Bottom of the lowest band, from local energies, in a body-centred tetragonal lattice with space group I4̄2d

A particle in the infinite continuum has H = −∇² + V, where

V = 8 C₁
C₁ = cos(2x + y) cos z − cos(2x − y) sin z + cos(x + 2y) sin z + cos(x − 2y) cos z

The coordinates are the phases bᵢ·r of the conventional cell's reciprocal basis, so ∇² = ∂x² + ∂y² + 1.5∂z², with energies in units of ħ²b₁²/2m. Reciprocal vectors G = (h, j, l) have integer entries with h + j + l even, and |G|² = h² + j² + 1.5l². Bound the least energy E₀, which is measured from V's mean.

Bounds are rounded outwards (lower ones down, upper ones up). Percentages come from the printed numbers.

Term by term V ≥ −(8×4) = −32, and subdividing the cell proves V ≥ v = −20. To improve on E₀ ≥ −20, write H = (∇ + ∇S)†·(∇ + ∇S) + ε, with S real and periodic. Here ε = V + ∇²S − |∇S|² is the local energy of exp(−S). The first term is nonnegative and annihilates exp(−S), so min ε ≤ E₀ ≤ max ε (Barta).

Build S from C₁. Each symmetrized wave C below has −∇²C = tC, so its coefficient in ∇Cᵢ·∇Cⱼ is that in CᵢCⱼ times (tᵢ + tⱼ − t)/2.

wave | t | size at most
C₁ | 6.5 | 4
C₂ = sin x sin y sin 2z | 8 | 1
C₃ = sin 3x sin y − sin x sin 3y | 10 | 2
C₄ = cos 2x sin 2z − cos 2y sin 2z | 10 | 2
C₅ = cos 3x cos y cos 2z + cos x cos 3y cos 2z | 16 | 2
C₆ = cos 4x cos 2y + cos 2x cos 4y | 20 | 2
C₇ = cos 4x sin 2z − cos 4y sin 2z | 22 | 2
C₈ = sin 3x sin 3y sin 2z | 24 | 1
C₉ = sin 4x sin 2y cos 2z − sin 2x sin 4y cos 2z | 26 | 2

C₁² = 1 + C₂ + C₃ + (1/2) C₄ + C₅ + (1/2) C₆ − (1/2) C₇ − C₈ − (1/2) C₉, so |∇C₁|² = 13/2 + (5/2) C₂ + (3/2) C₃ + (3/4) C₄ − (3/2) C₅ − (7/4) C₆ + (9/4) C₇ + (11/2) C₈ + (13/4) C₉

For S = s₁C₁, ε has mean −6.5 s₁², and its terms include C₁ times 8 − 6.5 s₁.

The coefficient 16/13 would make ∇²S cancel V. Tuned for a term-by-term estimate, S = 0.36 C₁ gives
ε = −0.8424 + 5.66 C₁ − 0.324 C₂ − 0.1944 C₃ − 0.0972 C₄ + 0.1944 C₅ + 0.2268 C₆ − 0.2916 C₇ − 0.7128 C₈ − 0.4212 C₉.
The waves add up to at most 26.528 in size, so E₀ ≥ −27.38, which is no better than v.

Tuned for the true minimum, S = 0.62 C₁ gives
ε = −2.4986 + 3.97 C₁ − 0.961 C₂ − 0.5766 C₃ − 0.2883 C₄ + 0.5766 C₅ + 0.6727 C₆ − 0.8649 C₇ − 2.1142 C₈ − 1.2493 C₉.
Subdivision proves −10.58 ≤ ε ≤ 9.9 everywhere.

Since min ε is concave in S, it can be maximized numerically, and then proved by subdivision. The listed waves join S in order of their terms' sizes in the last ε above. The shortfall is measured from the upper end of −7.822 ≤ E₀ ≤ −7.821, which Ritz's method and a Schur complement give in 541 fully symmetric functions (the ground state is positive, so it has that symmetry).

waves in S | rounded coefficient of C₁ | E₀ ≥ | relative shortfall | time
C₁ | 0.62 | −10.58 | 35% | 0.2 s
+ C₈, C₉ | 0.74 | −10.18 | 30% | 2.3 s
+ C₃, C₆, C₇ | 0.79 | −9.35 | 20% | 0.6 s
+ C₂, C₄, C₅ | 0.76 | −8.84 | 13% | 0.7 s
+ 9 more from the previous row's ε | 0.82 | −8.58 | 9.7% | 1.2 s

Add one wave to C₁ and optimize again, for six of the eight others. C₃ with a rounded coefficient of −0.029 gives E₀ ≥ −10.45 (removing 4.7% of the shortfall), C₅ with 0.049 gives −10.38 (7.2%), C₇ with −0.010 gives −10.51 (2.5%) and C₉ with −0.018 gives −10.38 (7.2%). C₆ and C₈ each remove little or nothing.

Second-order perturbation theory gives −8²×1/6.5 ≈ −9.846, which is provably too low, by about 26% of |E₀|.